Building the Kantorovich potential of three electrons on 6 sites of a honeycomb lattice

A finite lattice model has three electrons, at most one per site. Along two unit vectors at 60°, the sites are A (2,0), B (2,1), C (1,2), D (1,3), E (2,3), F (0,4):

  A
   B
  C
   D E
  F

The Coulomb pair energy 100/r is rounded to w = 100, 58, 50, 38, 33, 29 at squared distances r² = 1, 3, 4, 7, 9, 12. The mean occupations are ρ = A 0.1, B 0.6, C 0.9, D 0.8, E 0.4, F 0.2. A plan is a mixture of configurations (lists of occupied sites) with these means, and V is the least mean repulsion of any plan. No quantum state with these occupations has less.

The pair energies are
    B   C   D   E   F
A 100  58  38  33  29
B     100  58  50  38
C         100  58  58
D             100 100
E                  58

Given any potential u on the sites, call a configuration's repulsion minus its sum of u its net energy. If c is the lowest of the 20 net energies, averaging gives V ≥ c + Σ u_i ρ_i. Start from the Hartree potential Σ_{j≠i} w_ij ρ_j, rounded: u = A 162, B 174, C 181, D 189, E 177, F 181. The lowest is AEF, with c = 120 − 162 − 177 − 181 = −400, so V ≥ −400 + 541.7 = 141.7.

If every lowest configuration has at most k electrons in a set S, but ρ(S) > k, raising u on S by δ gains δ(ρ(S) − k), until a fuller configuration ties. Each step scans many sets for an S with a large gain. It lists the configurations that are lowest, then one that ties with them soonest and its present net energy.
1. S = CD has ρ = 1.7 but gets none from AEF. ACF has 1 there, at 145 − 162 − 181 − 181 = −379, so δ = 21. Now u = (162, 174, 202, 210, 177, 181), c = −400, V ≥ 177.4.
2. S = BCD has ρ = 2.3 but gets at most 1 from ACF, AEF. ACD has 2 there, at 196 − 162 − 202 − 210 = −378, so δ = 22. Now u = (162, 196, 224, 232, 177, 181), c = −422, V ≥ 206.
3. S = BCDE has ρ = 2.7 but gets at most 2 from ACD, ACF. BDE has 3 there, at 208 − 196 − 232 − 177 = −397, so δ = 25. Now u = (162, 221, 249, 257, 202, 181), c = −472, V ≥ 223.5.
4. S = CDEF has ρ = 2.3 but gets 2 from ACD, BDE. CEF has 3 there, at 174 − 249 − 202 − 181 = −458, so δ = 14. Now u = (162, 221, 263, 271, 216, 195), c = −500, V ≥ 227.7.
5. S = BC has ρ = 1.5 but gets 1 from ACD, BDE, CEF. BCD has 2 there, at 258 − 221 − 263 − 271 = −497, so δ = 3. Now u = (162, 224, 266, 271, 216, 195), c = −503, V ≥ 229.2.
6. S = CDE has ρ = 2.1 but gets 2 from ACD, BCD, BDE, CEF. CDE has 3 there, at 258 − 266 − 271 − 216 = −495, so δ = 8. Now u = (162, 224, 274, 279, 224, 195), c = −519, V ≥ 230.

The lowest configurations can now be mixed into ρ, and such a plan attains the bound:
probability | configuration | repulsion | sum of u
0.5 | BCD | 100 + 58 + 100 = 258 | 777
0.2 | CEF | 58 + 58 + 58 = 174 | 693
0.1 | ACD | 58 + 38 + 100 = 196 | 715
0.1 | BDE | 58 + 50 + 100 = 208 | 727
0.1 | CDE | 100 + 58 + 100 = 258 | 777
Hence V = 0.5·258 + 0.2·174 + 0.1·196 + 0.1·208 + 0.1·258 = 230, which is 40.52 below the mean field, Σ_{i<j} w_ij ρ_i ρ_j = 270.52. Relative to that 40.52, the gap was 218% initially, 130% after step 1, 16% after step 3 and 2.0% after step 5.

Other starting points would have given:
trial potential | u, rounded | lowest | V ≥ | gap
zero | 0, 0, 0, 0, 0, 0 | AEF | 120 | 271%
the Fermi–Amaldi potential, 2/3 of Σ_{j≠i} w_ij ρ_j | 108, 116, 120, 126, 118, 121 | AEF | 133.6 | 238%
the potential of ρ less the one unit of charge nearest the site (its own first) | 84, 134, 171, 169, 117, 101 | ACD | 216.9 | 32%